The one-dimensional exponential model of H₃

Three electrons on a continuous line repel by w(r) = exp(−r/2), in atomic units. Fixed nuclei of charges 1, 1 and 1 at x = −4, 0 and 4 attract each with v(x) = −exp(−|x + 4|/2) − exp(−|x|/2) − exp(−|x − 4|/2). E is the lowest quartet. Nuclear repulsion is not included.

Bounds, including those on v, orbital energies and Onsager's cost, are rounded outwards (lower ones down, upper ones up). Gaps come from the printed numbers.

Cutting the line at ±13 with Neumann conditions can only lower E, and v ≥ −0.013 outside. With one, two or three electrons out there, their repulsion dropped and the rest bounded as below, the energy is at least −1.580 − 0.013 = −1.593, −0.916 − 2 × 0.013 = −0.942 or −3 × 0.013 = −0.039. So a lower bound for |x| < 13 holds on the whole line, up to −1.593.

At the nuclei, v(0) = −exp(−2) − 1 − exp(−2) = −1.271 and v(4) = −exp(−4) − exp(−2) − 1 = −1.154. Inside the cuts, orbitals 1 to 7 have energies of at least −0.916, −0.780, −0.695, −0.405, −0.231, −0.106, −0.031. Dropping w gives E ≥ −0.916 − 0.780 − 0.695 = −2.391.

Onsager: w is positive definite, so the three electrons with countercharges 0.7, 0.7 and 0.7 at −4, 0 and 4 have energy ≥ 0, self-terms included. In place of their repulsion, v becomes −0.3 exp(−|x + 4|/2) − 0.3 exp(−|x|/2) − 0.3 exp(−|x − 4|/2), at a cost of ½(3 + 0.7² + 0.7² + 0.7²)w(0) + 0.98w(4) + 0.49w(8) ≤ 2.377. The new levels inside the cuts give E ≥ −0.255 − 0.176 − 0.089 − 2.377 = −2.897, worse than dropping w.

A preliminary trial state gives E ≤ −2.01. Bazley's inequality w ≥ P[P(w + c)⁻¹P]⁻¹P − c holds for any projection P and shift c > 0. If P keeps the orbital products with energy under the cutoff −2.01 + 3c, all others stay at or above −2.01, and a finite matrix gives the bound. Projected singly, the pairs in the orbitals (1,2,3), even or odd under exchange, would trade means for harmonic means:
pair | number | ⟨w⟩ | 1/⟨1/(w + 0.05)⟩ − 0.05
(1,2) odd | 1 | 0.255 − 0.099 ≈ 0.156 | 0.098
(1,3) odd | 1 | 0.270 − 0.091 ≈ 0.179 | 0.127
(2,3) odd | 1 | 0.290 − 0.192 ≈ 0.098 | 0.042
First order is about −2.391 + 0.156 + 0.179 + 0.098 ≈ −1.958. The cutoff −1.86 keeps five quartets and gives −2.050. The best trial state's main configurations in the first eight orbitals have these uncertified weights.
orbitals | energy | in that matrix's lowest state | in the best trial state (hard-wall orbitals)
(1,2,3) | −0.916 − 0.780 − 0.695 = −2.391 | 0.9333 | 0.9053
(1,3,4) | −0.916 − 0.695 − 0.405 = −2.016 | 0.0555 | 0.0668
(1,2,5) | −0.916 − 0.780 − 0.231 = −1.927 | 0.0112 | 0.0199
(2,3,5) | −0.780 − 0.695 − 0.231 = −1.706 | left out | 0.0024
(3,4,5) | −0.695 − 0.405 − 0.231 = −1.331 | left out | 0.0018
(2,3,7) | −0.780 − 0.695 − 0.031 = −1.506 | left out | 0.0008
(2,4,6) | −0.780 − 0.405 − 0.106 = −1.291 | left out | 0.0004
all others | – | under 0.0005 | 0.0026

Rayleigh–Ritz with walls at ±13 gives upper bounds, and gaps are relative to w's effect, 0.380.
c | cutoff | Neumann states | lower | upper | gap | time
0.05 | −1.86 | 5 | −2.050 | −2.003 | 12% | 30 ms
0.15 | −1.56 | 15 | −2.020 | −2.005 | 3.9% | 30 ms
0.3 | −1.11 | 44 | −2.0126 | −2.0099 | 0.71% | 30 ms
0.7 | 0.09 | 241 | −2.01147 | −2.01129 | 0.047% | 70 ms
1.5 | 2.49 | 1023 | −2.011369 | −2.011344 | 0.0066% | 0.57 s
At the fixed cutoff 0.09, c = 0.035 gives −2.01184, c = 0.35 gives −2.01155, c = 0.7 gives −2.01147 and c = 0.77 gives only the omitted states' 0.09 − 3 × 0.77 = −2.22. Altogether −2.011369 ≤ E ≤ −2.011344.

Moving the three nuclei gives:
spacings | nuclear repulsion | that plus E
3, 3 | 2w(3) + w(6) = 0.4960 | [−1.67251, −1.67229]
3.5, 3.5 | 2w(3.5) + w(7) = 0.3777 | [−1.70531, −1.70518]
4, 4 | 2w(4) + w(8) = 0.2889862 | [−1.722383, −1.722357]
4.5, 4.5 | 2w(4.5) + w(9) = 0.2219 | [−1.73088, −1.73084]
5.5, 5.5 | 2w(5.5) + w(11) = 0.1319 | [−1.73676, −1.73673]
The total falls at each step outwards.